Bounding an observable with 2-RDM conditions: 6 electrons in 7 orbitals of azete with its C4–H7 bond stretched to 1.80 Å

Azete (C₃H₃N, SMILES C1=CN=C1, with its heavy atoms numbered from the left), with its C4–H7 bond stretched from 1.08 to 1.80 Å. Bond lengths in Å: N–C4 1.27. We keep 6 electrons in 7 localized RHF/cc-pVDZ orbitals, and freeze the other 22. Filled in the mean field: 1 = sp(N), 2 = σ(C4–H7), 3 = π(N–C4). Empty: 4 = σ*(C4–H7), 5 = π*(N–C4), 6 = outer sp(N), 7 = outer π(N–C4). Outer orbitals lie beyond the valence shells.

H = Σ h_pq E_pq + ½ Σ (pq|rs)(E_pq E_rs − δ_qr E_ps), where E_pq = a_p†a_q + b_p†b_q, and a and b annihilate up and down electrons. Our bounds are for this finite model, defined by these rounded integrals, with h_pq = h_qp, (pq|rs) = (qp|rs) = (rs|pq) and all others zero. Repulsion integrals under 12 were replaced by their mean field. All energies are in millihartree.
h11 = −2755, h22 = −2106, h33 = −2533, h44 = −1830, h55 = −2200, h66 = −1343, h77 = −1333, h12 = −16, h14 = 42, h16 = 402, h24 = −298, h26 = 18, h35 = −198, h37 = 376, h46 = −7, h57 = 110
(11|11) = 760, (11|22) = 230, (11|33) = 493, (11|44) = 252, (11|55) = 458, (11|66) = 632, (11|77) = 468, (22|22) = 517, (22|33) = 307, (22|44) = 505, (22|55) = 362, (22|66) = 223, (22|77) = 267, (33|33) = 522, (33|44) = 325, (33|55) = 504, (33|66) = 429, (33|77) = 454, (44|44) = 532, (44|55) = 378, (44|66) = 239, (44|77) = 282, (55|55) = 539, (55|66) = 401, (55|77) = 436, (66|66) = 566, (66|77) = 422, (77|77) = 431
(13|13) = 43, (15|15) = 43, (16|16) = 140, (17|17) = 18, (24|24) = 159, (25|25) = 24, (35|35) = 150, (36|36) = 15, (37|37) = 73, (45|45) = 19, (56|56) = 14, (57|57) = 73, (67|67) = 44
(11|14) = −47, (11|16) = −188, (11|24) = 49, (11|35) = 165, (11|37) = −100, (11|46) = 28, (11|57) = −93, (22|14) = 16, (22|16) = −12, (22|24) = 23, (22|26) = −18, (22|35) = −80, (22|37) = −40, (22|46) = −15, (22|57) = 36, (33|14) = −13, (33|16) = −95, (33|24) = 89, (33|35) = 55, (33|37) = −96, (33|57) = −37, (44|14) = 17, (44|16) = −20, (44|26) = −17, (44|35) = −75, (44|37) = −51, (44|46) = −14, (44|57) = 38, (55|16) = −91, (55|24) = 117, (55|37) = −109, (66|14) = −38, (66|16) = −136, (66|24) = 44, (66|35) = 127, (66|37) = −76, (66|46) = 21, (66|57) = −72, (77|14) = −16, (77|16) = −86, (77|24) = 66, (77|35) = 71, (77|37) = −73, (77|57) = −43
(13|15) = 41, (13|56) = −14, (13|67) = 37, (14|16) = 17, (14|35) = −19, (14|57) = 12, (15|56) = −14, (15|67) = 36, (16|35) = −66, (16|37) = 63, (16|46) = −18, (16|57) = 61, (17|36) = 16, (17|56) = 15, (23|25) = −15, (23|45) = −12, (24|35) = −40, (24|37) = −29, (24|57) = 28, (25|45) = 20, (35|37) = −25, (35|46) = 16, (35|57) = −87, (36|56) = 12, (37|57) = 30, (46|57) = −12

We want two-sided bounds on A = E42, the one-electron density matrix element between σ(C4–H7) and σ*(C4–H7), in the lowest singlet. Which conditions matter for it? The variational 2-RDM (two-electron reduced density matrix) lower bound, or bootstrap, is a semidefinite program. Its unknowns are the one- and two-body moments (expectation values), and it minimizes ⟨H⟩ under conditions that the true state meets. The moments that it finds, the minimizer, need not be those of any state. They can be taken real, and averaged over spin rotations and the changes of orbitals' signs that leave H unchanged. We start with the sum rules ⟨N⟩ = 6, ⟨E_pq N⟩ = 6⟨E_pq⟩ and ⟨S²⟩ = 0, and with ⟨O†O⟩ ≥ 0 for every O that removes two electrons (the P condition), adds two (Q) or moves one (G). To bound A, we minimize ⟨A⟩ or ⟨−A⟩ instead, with the ceiling ⟨H⟩ ≤ −9047.60, which is just above the energy of the trial state. At each step we try further conditions, going on to larger ones, up to a limit, if none gains much. We shortlist them by their results, and from that list keep the cheapest that narrows the range at least two thirds as much as the best. Tables also give the gain in the energy bound.

For orbital 1, say, α1 = a1†a1, β1 = b1†b1, α1′ = 1 − α1, n1 = E11, m1 = 2 − n1, S1 is its spin, and z1, s1 and d1 project on zero, single and double occupation. A configuration lists the number of electrons in each orbital. We compare with a trial state, here the lowest singlet eigenvector, at −9047.610. Its main configurations, with their weights rounded down, are 2220000 91.0%, 2022000 3.7%, 2200200 3.2%, 2111100 0.36%, 1210110 0.29%, 0220020 0.26%. Numbers are computed in floating point unless they are called proved. Proved bounds are rounded outwards. Unproved energies and gains can be off by 1 in their last digit, as we round them so that they add up. Working uses the printed numbers, an expectation value given without working uses the unrounded moments, and a 0 may be a small number rounded.

The trial state has ⟨A⟩ = −0.0269. Adding λA to H, made Hermitian, would change its energy by λ⟨A⟩ − ½χλ² to second order, with χ = 1.19 per hartree. So actual states with a small extra energy g can shift ⟨A⟩ by about √(2χg). P, Q and G bound the energy by −9054.238, which is g = 6.638 below the ceiling, and that suggests a range of ±0.1257. Diagonalizing H + λA for all λ shows that actual singlet states within that g shift it by −0.1253 and +0.1272 at most.

Step 1. The range is −0.1525 to 0.0994, a width of 0.2519. We always look at the end that is further from the trial state's value. Here that is the upper end, the minimizer of ⟨−A⟩. We show a few of the moments, rounded, in units of 10⁻⁴. We mostly pick ones that differ a lot from the trial state's, or that A or a test below depends on.
moment | meaning | trial state | minimizer
d5 | π*(N–C4) doubly occupied | 355 | 389
m1m2 | holes in sp(N) times holes in σ(C4–H7) | 12 | 242
m1n4 | holes in sp(N) times electrons in σ*(C4–H7) | 28 | 198
m2n5 | holes in σ(C4–H7) times electrons in π*(N–C4) | 119 | 410
E42 | an electron from σ(C4–H7) to σ*(C4–H7) | −269 | 994
E42m2 | an electron from σ(C4–H7) to σ*(C4–H7), times holes in σ(C4–H7) | 65 | −216
E52E43 | electrons from σ(C4–H7) to π*(N–C4) and from π(N–C4) to σ*(C4–H7) | −220 | 113
Against the trial state, the minimizer changes the terms of H that move no electrons by +7.33. Among the others, it saves most on moving two electrons from σ(C4–H7) and π(N–C4) to σ*(C4–H7) and π*(N–C4) (−1.88), then a pair from sp(N) to outer sp(N) (−1.84), then two electrons from sp(N) and π(N–C4) to outer sp(N) and outer π(N–C4) (−1.73).
With K = n4 + n5 + n6 + n7 electrons excited, ⟨K(K − 1)⟩/⟨K⟩ would be 1 for double excitations alone. It is 1.09 in the trial state and 1.51 in the minimizer, whose excitations come in larger bunches.

In the first two steps we search separately for broken equations ⟨[H, E_pq]⟩ = 0, and may reserve a numbered test for one of them, even if other kinds of test promise more. To find the other numbered tests, we scan thousands of simple inequalities at the minimizer, and pick a few that it breaks, favouring short ones with a large estimated gain.

(1) An eigenstate's energy doesn't change to first order when σ*(C4–H7) is rotated into σ(C4–H7), so ⟨[H, E24]⟩ = 0. We write out the commutator's largest terms, with the moments as plain numbers, and add the others last.
⟨[H, E24]⟩ = ⟨−662 E42 − 214 n5 + 178 m3 + 23 E42² + 306 E42m2 + 291 E42n4 + 107 m2n5 + …⟩ = −662(0.0994) − 214(0.0834) + 178(0.0855) + 23(−0.3651) + 306(−0.0216) + 291(−0.0206) + 107(0.041) + (−8.68) ≈ −93.73, which is impossible.

(2) W = 2 S3·S5 + S4·S5 vanishes unless π*(N–C4) has an unpaired electron. If only orbital 3 has one too, W ≥ −3/2, and if only 4 has, W ≥ −¾. If both have, W is ¾ in the quartet and −¾ ± ½√3 in the doublets. So, rounding down, W ≥ −(13/8) s5.
⟨(13/8) s5 + 2 S3·S5 + S4·S5⟩ = (13/8)(56) + 2(−53) + (−19) = −34, which is impossible. The trial state gives 15.5.

(3) An odd number of electrons in sp(N), σ*(C4–H7) and outer sp(N) leaves a net spin. With Y = m1 − n4 − n6 + 1 and T = S1 + S4 + S6, Y + 2Tz is odd, so its square is at least 1, and averaging over rotations gives 3Y² + 4T² ≥ 3.
⟨Y²⟩ = ⟨1 + 3 m1 − n4 − n6 + 2 z1 + 2 d4 + 2 d6 − 2 m1n4 − 2 m1n6 + 2 n4n6⟩ = 10000 + 3(177) − 877 − 136 + 2(60) + 2(368) + 2(38) − 2(198) − 2(224) + 2(25) = 9656
⟨T²⟩ = ⟨¾ s1 + ¾ s4 + ¾ s6 + 2 S1·S4 + 2 S1·S6 + 2 S4·S6⟩ = ¾(57) + ¾(140) + ¾(59) + 2(−3) + 2(−34) + 2(−13) = 92
⟨3Y² + 4T² − 3⟩ = 3(9656) + 4(92) − 30000 = −664, which is impossible. The trial state gives 240.

Erdahl's T1 condition is ⟨O†O + OO†⟩ ≥ 0 for any sum O of products of three annihilators. The three-body terms cancel. T2 is like T1, but for products of a creator followed by two annihilators. T2′ extends T2 by letting each of its two squares add its own single annihilators, on any of the same orbitals, to O. Braces limit O to some orbitals. Three sets in braces give the orbitals for each of O's three factors. We can ask that a few orbitals have a positive reduced density matrix, with only the electron numbers and spins that the other orbitals can complete. Its higher moments are new unknowns, shared with any other condition on those orbitals. The Brillouin conditions are ⟨[H, E_pq]⟩ = 0, which holds in any eigenstate. The stability condition is ⟨[O†, [H, O]]⟩ ≥ 0 for every combination O of the E_pq, which keeps N and S and so can't lower the energy.
A condition's cost is its number of Lagrange multipliers: one for an equation or inequality, and r(r + 1)/2 for each spin block with r rows, which makes 3724 for P, Q and G.
To search for good orbitals for a type of condition, we estimate the gains of many choices for the end that we look at, solve with up to three of the most promising, and list the best for that end. Other candidates may just take the orbitals of a numbered test. In all we solve with 18 conditions, and list 10.
condition | cost | energy gain | least ⟨A⟩ | greatest ⟨A⟩ | width
(1) alone | 1 | 0.000 | −0.0614 | 0.0113 | 0.0727
(3) alone | 1 | 0.004 | −0.1525 | 0.0989 | 0.2514
Brillouin conditions | 21 | 0.000 | −0.0479 | −0.0012 | 0.0467
density matrix of {3,4,5} | 105 | 0.565 | −0.1460 | 0.0945 | 0.2405
(2) for every choice of orbitals | 210 | 0.159 | −0.1512 | 0.0982 | 0.2494
T1 on {2,3,4,5} | 220 | 1.499 | −0.1373 | 0.0845 | 0.2218
T2′ on {2,3,4,5}†{2,4}{4,5} | 744 | 1.372 | −0.1376 | 0.0867 | 0.2243
T2 on {1,2,3,4,5}†{2,4}{3,4} | 750 | 1.720 | −0.1345 | 0.0831 | 0.2176
T1 on {3,4,5}{1,2,3,5}{1,2,4,5} | 796 | 2.407 | −0.1266 | 0.0751 | 0.2017
stability condition | 1225 | 0.000 | −0.1525 | 0.0994 | 0.2519
The Brillouin conditions close 0% of the energy gap, but 81% of the range. We keep (1) alone.

Step 2. We look at the upper end, the minimizer of ⟨−A⟩.
moment | meaning | trial state | minimizer
m2n5 | holes in σ(C4–H7) times electrons in π*(N–C4) | 119 | 642
S3·S5 | spin correlation of π(N–C4) and π*(N–C4) | −60 | −78
E42 | an electron from σ(C4–H7) to σ*(C4–H7) | −269 | 113
E53 | an electron from π(N–C4) to π*(N–C4) | −335 | 658
E52E43 | electrons from σ(C4–H7) to π*(N–C4) and from π(N–C4) to σ*(C4–H7) | −220 | −1046
⟨K(K − 1)⟩/⟨K⟩ is 1.75, against 1.09 in the trial state.

(4) An eigenstate's energy doesn't change to first order when π*(N–C4) is rotated into π(N–C4), so ⟨[H, E35]⟩ = 0.
⟨[H, E35]⟩ = ⟨−631 E53 + 55 E53² + 150 n4 − 145 m2 + 289 m1 − 61 E61E73 + 72.5 m2n5 + …⟩ = −631(0.0658) + 55(−0.3303) + 150(0.0813) − 145(0.0813) + 289(0.0187) − 61(−0.0873) + 72.5(0.0642) + (−10.51) ≈ −54.41, which is impossible.

(5) The spin of π(N–C4) can couple to π*(N–C4) only while that holds one electron, and S3·S5 is −¾ in a singlet and ¼ in a triplet. So S3·S5 ≥ −¾ s5.
⟨¾ s5 + S3·S5⟩ = ¾(83) + (−78) = −15.75, which is impossible. The trial state gives 8.

A triangle inequality says that the probabilities of an occupation pattern on three spin orbitals and of its opposite have a nonnegative sum.
We solve with 15 conditions, and list 9.
condition | cost | energy gain | least ⟨A⟩ | greatest ⟨A⟩ | width
(4) alone | 1 | 0.000 | −0.0538 | 0.0044 | 0.0582
(5) alone | 1 | 0.057 | −0.0613 | 0.0111 | 0.0724
Brillouin conditions | 21 | 0.000 | −0.0479 | −0.0012 | 0.0467
(5) for every choice of orbitals | 42 | 0.075 | −0.0613 | 0.0110 | 0.0723
T2′ on {3,4,5} | 606 | 0.443 | −0.0609 | 0.0079 | 0.0688
all triangle inequalities | 728 | 0.238 | −0.0608 | 0.0095 | 0.0703
T2 on {2,3,5,7}†{4,5}{2,3,4} | 1200 | 1.471 | −0.0571 | 0.0052 | 0.0623
T2′ on {1,2,3,5,7}†{4}{2,3,4,5} | 1248 | 1.318 | −0.0581 | 0.0060 | 0.0641
T1 on {2,3,5}{1,2,4,7}{2,3,4,5} | 1312 | 2.439 | −0.0543 | 0.0016 | 0.0559
We keep the Brillouin conditions.

Step 3. We look at the upper end, the minimizer of ⟨−A⟩.
moment | meaning | trial state | minimizer
m2n5 | holes in σ(C4–H7) times electrons in π*(N–C4) | 119 | 644
n4n5 | electrons in σ*(C4–H7) times electrons in π*(N–C4) | 120 | 544
E42 | an electron from σ(C4–H7) to σ*(C4–H7) | −269 | −12
E54² | a pair from σ*(C4–H7) to π*(N–C4) | 57 | 192
E52E43 | electrons from σ(C4–H7) to π*(N–C4) and from π(N–C4) to σ*(C4–H7) | −220 | −1553
⟨K(K − 1)⟩/⟨K⟩ is 1.71, against 1.09 in the trial state.

(6) This tests the amplitude for moving a pair from σ*(C4–H7) to π*(N–C4) with the T2 operators u = b4†a3a5, v = b5†a3a4 and w = b3†a4a5, writing (u,v) for ⟨u†v + vu†⟩.
(u,u) = ⟨α3β4′α5 + α3′β4α5′⟩ = ⟨½ n5 + ¼ m3n4 − ¼ m3n5 − ¼ n4n5 + ⅓ S3·S4 + ⅓ S3·S5 + ⅓ S4·S5⟩ = ½(754) + ¼(328) − ¼(1399) − ¼(544) + ⅓(−65) + ⅓(−69) + ⅓(6) ≈ −69, which is already impossible
(v,v) = ⟨α3α4β5′ + α3′α4′β5⟩ = ⟨½ n4 − ¼ m3n4 + ¼ m3n5 − ¼ n4n5 + ⅓ S3·S4 + ⅓ S3·S5 + ⅓ S4·S5⟩ = ½(940) − ¼(328) + ¼(1399) − ¼(544) + ⅓(−65) + ⅓(−69) + ⅓(6) ≈ 559
(w,w) = ⟨β3′α4α5 + β3α4′α5′⟩ = ⟨1 − ½ m3 − ½ n4 − ½ n5 + ¼ m3n4 + ¼ m3n5 + ¼ n4n5 + ⅓ S3·S4 + ⅓ S3·S5 + ⅓ S4·S5⟩ = 10000 − ½(842) − ½(940) − ½(754) + ¼(328) + ¼(1399) + ¼(544) + ⅓(−65) + ⅓(−69) + ⅓(6) ≈ 9257
(u,v) = ⟨−a5†b5†b4a4⟩ = ⟨−½ E54²⟩ = −½(192) = −96
(u,w) = ⟨−a4†b4†b3a3⟩ = ⟨−½ E43²⟩ = −½(180) = −90
(v,w) = ⟨a5†b5†b3a3⟩ = ⟨½ E53²⟩ = ½(−3230) = −1615
For O = 18u + 5v + w, (O,O) = 324(−69) + 25(559) + 9257 + 180(−96) + 36(−90) + 10(−1615) = −35794, which is impossible. The trial state gives 8024.

(7) An odd number of electrons in σ(C4–H7), π(N–C4) and π*(N–C4) leaves a net spin. With Y = m2 + m3 − n5 − 1 and T = S2 − S3 − S5, Y + 2Tz is odd, so 3Y² + 4T² ≥ 3.
⟨Y²⟩ = ⟨1 − m2 − m3 + 3 n5 + 2 z2 + 2 z3 + 2 d5 + 2 m2m3 − 2 m2n5 − 2 m3n5⟩ = 10000 − 888 − 842 + 3(754) + 2(422) + 2(301) + 2(350) + 2(412) − 2(644) − 2(1399) = 9416
⟨T²⟩ = ⟨¾ s2 + ¾ s3 + ¾ s5 − 2 S2·S3 − 2 S2·S5 + 2 S3·S5⟩ = ¾(45) + ¾(239) + ¾(54) − 2(6) − 2(10) + 2(−69) = 83.5
⟨3Y² + 4T² − 3⟩ = 3(9416) + 4(83.5) − 30000 = −1418, which is impossible. The trial state gives 347.

Doublet or quartet limits O to that spin.
We solve with 14 conditions, and list 9.
condition | cost | energy gain | least ⟨A⟩ | greatest ⟨A⟩ | width
(7) alone | 1 | 0.000 | −0.0479 | −0.0024 | 0.0455
(6) for every choice of orbitals | 210 | 0.524 | −0.0479 | −0.0043 | 0.0436
T2 on {3,4,5}†{3,4}{4,5} | 276 | 0.411 | −0.0478 | −0.0046 | 0.0432
doublet T2 on {3,4,5}†{3,5}{2,3,4} | 561 | 0.908 | −0.0463 | −0.0037 | 0.0426
all triangle inequalities | 728 | 0.239 | −0.0475 | −0.0037 | 0.0438
density matrix of {2,3,4,5} | 902 | 2.061 | −0.0442 | −0.0085 | 0.0357
stability condition | 1225 | 0.000 | −0.0479 | −0.0012 | 0.0467
quartet T2 on {2,3,4,5,7} | 1275 | 2.044 | −0.0441 | −0.0092 | 0.0349
quartet T2 on {2,3,4,5}†{1,3,4,5,6}{2,3,4,5,6} | 1830 | 2.485 | −0.0436 | −0.0088 | 0.0348
We keep the density matrix of {2,3,4,5}.

Step 4. We look at the upper end, the minimizer of ⟨−A⟩.
moment | meaning | trial state | minimizer
m1m2 | holes in sp(N) times holes in σ(C4–H7) | 12 | 189
m2n5 | holes in σ(C4–H7) times electrons in π*(N–C4) | 119 | 284
m2n6 | holes in σ(C4–H7) times electrons in outer sp(N) | 10 | 121
E42 | an electron from σ(C4–H7) to σ*(C4–H7) | −269 | −85
E52E43 | electrons from σ(C4–H7) to π*(N–C4) and from π(N–C4) to σ*(C4–H7) | −220 | −886
⟨K(K − 1)⟩/⟨K⟩ is 1.42, against 1.09 in the trial state.

(8) An odd number of electrons in σ(C4–H7), σ*(C4–H7) and outer sp(N) leaves a net spin. With Y = m2 − n4 − n6 + 1 and T = S2 + S4 + S6, Y + 2Tz is odd, so 3Y² + 4T² ≥ 3.
⟨Y²⟩ = ⟨1 + 3 m2 − n4 − n6 + 2 z2 + 2 d4 + 2 d6 − 2 m2n4 − 2 m2n6 + 2 n4n6⟩ = 10000 + 3(858) − 853 − 139 + 2(389) + 2(378) + 2(38) − 2(1581) − 2(121) + 2(38) = 9864
⟨T²⟩ = ⟨¾ s2 + ¾ s4 + ¾ s6 + 2 S2·S4 + 2 S2·S6 + 2 S4·S6⟩ = ¾(80) + ¾(97) + ¾(64) + 2(−56) + 2(−5) + 2(−2) ≈ 55
⟨3Y² + 4T² − 3⟩ = 3(9864) + 4(55) − 30000 = −188, which is impossible. The trial state gives 98.

(9) This tests the amplitude for moving an electron from π*(N–C4) to outer π(N–C4) with the T1 operators u = a2a4a5, v = a2a4a7 and w = a1a2a5.
(u,u) = ⟨α2α4α5 + α2′α4′α5′⟩ = ⟨½ m2 − ¼ m2n4 − ¼ m2n5 + ¼ n4n5 + ⅓ S2·S4 + ⅓ S2·S5 + ⅓ S4·S5⟩ = 0
(v,v) = ⟨α2α4α7 + α2′α4′α7′⟩ = ⟨½ m2 − ¼ m2n4 − ¼ m2n7 + ¼ n4n7 + ⅓ S2·S4 + ⅓ S2·S7 + ⅓ S4·S7⟩ = 16
(w,w) = ⟨α1α2α5 + α1′α2′α5′⟩ = ⟨½ n5 + ¼ m1m2 − ¼ m1n5 − ¼ m2n5 + ⅓ S1·S2 + ⅓ S1·S5 + ⅓ S2·S5⟩ = 295
(u,v) = ⟨−a7†a5α2′ + a7†a5α4⟩ = ⟨−⅙ E75m2 + ⅙ E75n4 − ⅙ E72E25 − ⅙ E45E74⟩ = −11
(u,w) = ⟨a4†a1α2′ − a4†a1α5⟩ = ⟨⅙ E41m2 − ⅙ E41n5 + ⅙ E42E21 + ⅙ E51E45⟩ = 35
(v,w) = ⟨−a4†a7†a5a1⟩ = ⟨−⅙ E41E75 + ⅙ E71E45⟩ = 5
For O = 12u + 5v − w, (O,O) = 144(0) + 25(16) + 295 + 120(−11) − 24(35) − 10(5) = −1515, which is impossible. The trial state gives 498.

We solve with 19 conditions, and list 10. From a long list like this one we also drop some at random, but never the best of all for that end.
condition | cost | energy gain | least ⟨A⟩ | greatest ⟨A⟩ | width
(9) alone | 1 | 0.083 | −0.0442 | −0.0088 | 0.0354
(8) alone | 1 | 0.073 | −0.0442 | −0.0086 | 0.0356
T1 on {2}{1,4}{5,7} | 46 | 0.109 | −0.0442 | −0.0089 | 0.0353
quartet T2 on {1,3,5,6,7} | 1275 | 1.112 | −0.0423 | −0.0113 | 0.0310
density matrices of {1,2,4,6} and {1,5,6,7} | 1804 | 1.631 | −0.0411 | −0.0121 | 0.0290
T2 on {1,2,4,6} | 2380 | 0.495 | −0.0437 | −0.0095 | 0.0342
T2′ on {1,2,4,6} | 2928 | 0.608 | −0.0433 | −0.0097 | 0.0336
T1 on {1,4,5}{1,2,3,7}{1,2,4,5,6} | 2934 | 1.079 | −0.0419 | −0.0112 | 0.0307
all of T1 | 6958 | 2.440 | −0.0383 | −0.0152 | 0.0231
T2′ on {1,2,3,4,5}†{1,4,5}{2,4,5,6} | 7363 | 0.935 | −0.0425 | −0.0102 | 0.0323
We keep all of T1.

Step 5. We look at the upper end, the minimizer of ⟨−A⟩.
moment | meaning | trial state | minimizer
m1n4 | holes in sp(N) times electrons in σ*(C4–H7) | 28 | 103
m3n5 | holes in π(N–C4) times electrons in π*(N–C4) | 1468 | 1289
E42 | an electron from σ(C4–H7) to σ*(C4–H7) | −269 | −152
E42E73 | electrons from σ(C4–H7) to σ*(C4–H7) and from π(N–C4) to outer π(N–C4) | 559 | 823
E52E43 | electrons from σ(C4–H7) to π*(N–C4) and from π(N–C4) to σ*(C4–H7) | −220 | −684

We solve with 13 conditions, and list 7.
condition | cost | energy gain | least ⟨A⟩ | greatest ⟨A⟩ | width
density matrix of {1,3,6,7} | 902 | 0.272 | −0.0377 | −0.0162 | 0.0215
stability condition | 1225 | 0.000 | −0.0383 | −0.0152 | 0.0231
T2′ on {1,3,5,6} | 2928 | 0.079 | −0.0382 | −0.0155 | 0.0227
quartet T2 on {1,3,4,5,6,7} | 4095 | 0.368 | −0.0374 | −0.0168 | 0.0206
T2 on {1,2,3,4,5,6,7}†{4,6}{1,2,3} | 4473 | 0.054 | −0.0382 | −0.0154 | 0.0228
T2 on {2,3,5,6,7}†{1,3,5}{4,5,6,7} | 8210 | 0.170 | −0.0379 | −0.0159 | 0.0220
quartet T2 | 10878 | 0.490 | −0.0369 | −0.0173 | 0.0196
We keep quartet T2 on {1,3,4,5,6,7}.

Step 6. We look at the lower end, the minimizer of ⟨A⟩.
moment | meaning | trial state | minimizer
m3 | holes in π(N–C4) | 826 | 1010
n5 | electrons in π*(N–C4) | 801 | 995
E42 | an electron from σ(C4–H7) to σ*(C4–H7) | −269 | −374
E42² | a pair from σ(C4–H7) to σ*(C4–H7) | −3857 | −4036
E53² | a pair from π(N–C4) to π*(N–C4) | −3599 | −3975

We solve with 15 conditions, and list 8.
condition | cost | energy gain | least ⟨A⟩ | greatest ⟨A⟩ | width
all triangle inequalities | 728 | 0.000 | −0.0374 | −0.0168 | 0.0206
stability condition | 1225 | 0.000 | −0.0374 | −0.0168 | 0.0206
T2 on {1,2,3,4,5,7}†{2}{2,3,4,5,7} | 1785 | 0.017 | −0.0373 | −0.0168 | 0.0205
quartet T2 on {2,3,4,5,6,7}†{2,4,5,7}{3,4,5,7} | 1830 | 0.003 | −0.0374 | −0.0168 | 0.0206
T2′ on {2,3,4,5}†{2,4}{2,4,5,7} | 1921 | 0.045 | −0.0371 | −0.0169 | 0.0202
T2′ on {1,3,4,6} | 2928 | 0.000 | −0.0374 | −0.0168 | 0.0206
quartet T2 | 10878 | 0.122 | −0.0369 | −0.0173 | 0.0196
T2′ on {2,3,4,5,6,7}†{1,2,3,4,5}{1,2,3,4,5} | 15360 | 1.006 | −0.0333 | −0.0204 | 0.0129
We keep T2′ on {2,3,4,5,6,7}†{1,2,3,4,5}{1,2,3,4,5}.

For comparison, we add whole conditions to P, Q and G in place of ours.
condition | cost | energy gap | width | width with the Brillouin conditions too
all of T1 | 6958 | 2.199 | 0.1452 | 0.0236
all of T2′ | 74781 | 0.273 | 0.0519 | 0.0077

For the conditions that we kept, the Lagrange multipliers write A and −A as constants plus terms with nonnegative expectation values (sum-of-squares certificates, too long to print). Rounding them and the trial state, checking in exact arithmetic and rounding the result outwards proves −0.0334 ≤ ⟨A⟩ ≤ −0.0203.